Concavity in a coupling for atoms coupled to cavities on a wheel with five spokes

The bonds ⟨ij⟩ are 1–2, 1–5, 1–6, 2–3, 2–6, 3–4, 3–6, 4–5, 4–6, 5–6. N bosonic excitations hop by −Σ t(bᵢ†bⱼ + bⱼ†bᵢ). On sites 1, 2, 3, 4 and 5 a two-level atom holds at most one, at energy δ, and elsewhere a cavity holds any number, at energy 0. Bound the lowest eigenvalue E(δ) over the whole range given, and at its midpoint the ground-state mean O of dH/dδ, which is the number of excited atoms.
  (a) N = 3; t = 3 on 1–2, 1–5, 2–3, 3–4, 4–5 and 1 elsewhere; −7 ≤ δ ≤ −1
  (b) N = 3; t = 1; −5 ≤ δ ≤ −1
  (c) N = 3; t = 1 on 1–2, 1–5, 2–3, 3–4, 4–5 and 2 elsewhere; −5 ≤ δ ≤ −1

Bounds are rounded outwards (lower ones down, upper ones up). Percentages come from the rounded numbers as printed.

(a) Use the symmetric wavefunction ψ of the N positions, labelled by the sites' occupations. A hop from a site with n bosons then carries a factor n. No off-diagonal element is positive, so by Perron–Frobenius some ground state is nonnegative and has every symmetry. Up to the site permutations (1 2 3 4 5) and (1 2)(3 5), the amplitudes (with their weights) are ψ₁ on 111000 (30), ψ₂ on 110100 (30), ψ₃ on 110001 (30), ψ₄ on 101001 (30), ψ₅ on 100002 (15), ψ₆ on 000003 (1). The weight w counts the configurations that share an amplitude, times N!/Π nᵢ!. H is symmetric for the squared norm Σ wψ², and ⟨H⟩ = Σ wψ(Hψ)/Σ wψ². On the amplitudes, H acts as
  (Hψ)₁ = 3δψ₁ − 6ψ₂ − 2ψ₃ − ψ₄
  (Hψ)₂ = −6ψ₁ + (−6 + 3δ)ψ₂ − ψ₃ − 2ψ₄
  (Hψ)₃ = −2ψ₁ − ψ₂ + 2δψ₃ − 6ψ₄ − 2ψ₅
  (Hψ)₄ = −ψ₁ − 2ψ₂ − 6ψ₃ + (−6 + 2δ)ψ₄ − 2ψ₅
  (Hψ)₅ = −4ψ₃ − 4ψ₄ + (−6 + δ)ψ₅ − ψ₆
  (Hψ)₆ = −15ψ₅

For any positive ψ, the lowest level is a weighted average of the entry-by-entry ratios Hψ/ψ, as the overlap of ψ with that nonnegative ground state shows. So the least ratio is a lower bound (Barta). Barta's bound at the two ends:
  at δ = −7, ψ = (16, 25, 7, 10, 4, 2) gives Hψ = (−510, −798, −223, −316, −122, −60) and E ≥ −31.92
  at δ = −1, ψ = (28, 42, 33, 48, 40, 38) gives Hψ = (−450, −675, −532, −774, −642, −600) and E ≥ −129/8 ≥ −16.13
A minimum of linear functions is concave, so in between E lies above the chord through these bounds: E ≥ −13.503 + 2.631δ, with its left end kept and its slope rounded down.

The trial state (9, 14, 6, 9, 5, 3) gives
  E ≤ [−28350 − 68040 − 17280 − 36990 − 6975 − 225 + (7290 + 17640 + 2160 + 4860 + 375)δ]/(2430 + 5880 + 1080 + 2430 + 375 + 9) = (−157860 + 32325δ)/12204,
so −24.027 ≤ E(−4) ≤ −23.52. The midpoint's ground state is a trial state at both ends, so E(midpoint ± s) ≤ E(midpoint) ± sO. Thus (−16.13 + 23.52)/3 ≤ O ≤ (−23.52 + 31.92)/3, or 2.463 ≤ O ≤ 2.800. Numerically (uncertified) E(−4) ≈ −23.536 and O ≈ 2.672, so the range is 13% of |O|.

(b) Now
  (Hψ)₁ = 3δψ₁ − 2ψ₂ − 2ψ₃ − ψ₄
  (Hψ)₂ = −2ψ₁ + (−2 + 3δ)ψ₂ − ψ₃ − 2ψ₄
  (Hψ)₃ = −2ψ₁ − ψ₂ + 2δψ₃ − 2ψ₄ − 2ψ₅
  (Hψ)₄ = −ψ₁ − 2ψ₂ − 2ψ₃ + (−2 + 2δ)ψ₄ − 2ψ₅
  (Hψ)₅ = −4ψ₃ − 4ψ₄ + (−2 + δ)ψ₅ − ψ₆
  (Hψ)₆ = −15ψ₅

Barta's bound at the two ends:
  at δ = −5, ψ = (42, 60, 25, 32, 19, 15) gives Hψ = (−832, −1193, −496, −634, −376, −285) and E ≥ −1193/60 ≥ −19.89
  at δ = −1, ψ = (18, 24, 25, 32, 40, 59) gives Hψ = (−184, −245, −254, −324, −407, −600) and E ≥ −92/9 ≥ −10.23
The chord gives E ≥ −7.815 + 2.415δ.

The trial state (11, 15, 9, 12, 10, 10) gives
  E ≤ [−19800 − 38250 − 21870 − 37080 − 17100 − 1500 + (10890 + 20250 + 4860 + 8640 + 1500)δ]/(3630 + 6750 + 2430 + 4320 + 1500 + 100) = (−135600 + 46140δ)/18730,
so −15.060 ≤ E(−3) ≤ −14.63. The ends then give (−10.23 + 14.63)/2 ≤ O ≤ (−14.63 + 19.89)/2, or 2.200 ≤ O ≤ 2.630. Numerically E(−3) ≈ −14.633 and O ≈ 2.460, so the range is 17% of |O|.

(c) Now
  (Hψ)₁ = 3δψ₁ − 2ψ₂ − 4ψ₃ − 2ψ₄
  (Hψ)₂ = −2ψ₁ + (−2 + 3δ)ψ₂ − 2ψ₃ − 4ψ₄
  (Hψ)₃ = −4ψ₁ − 2ψ₂ + 2δψ₃ − 2ψ₄ − 4ψ₅
  (Hψ)₄ = −2ψ₁ − 4ψ₂ − 2ψ₃ + (−2 + 2δ)ψ₄ − 4ψ₅
  (Hψ)₅ = −8ψ₃ − 8ψ₄ + (−2 + δ)ψ₅ − 2ψ₆
  (Hψ)₆ = −30ψ₅

Barta's bound at the two ends:
  at δ = −5, ψ = (23, 29, 23, 27, 28, 36) gives Hψ = (−549, −693, −546, −644, −668, −840) and E ≥ −693/29 ≥ −23.90
  at δ = −1, ψ = (7, 8, 11, 13, 21, 40) gives Hψ = (−107, −128, −176, −204, −335, −630) and E ≥ −16
The chord gives E ≥ −14.025 + 1.975δ.

The trial state (5, 6, 6, 7, 9, 14) gives
  E ≤ [−7500 − 11160 − 14760 − 20160 − 20250 − 3780 + (2250 + 3240 + 2160 + 2940 + 1215)δ]/(750 + 1080 + 1080 + 1470 + 1215 + 196) = (−77610 + 11805δ)/5791,
so −19.950 ≤ E(−3) ≤ −19.51. The ends then give (−16 + 19.51)/2 ≤ O ≤ (−19.51 + 23.9)/2, or 1.755 ≤ O ≤ 2.195. Numerically E(−3) ≈ −19.523 and O ≈ 2.009, so the range is 22% of |O|.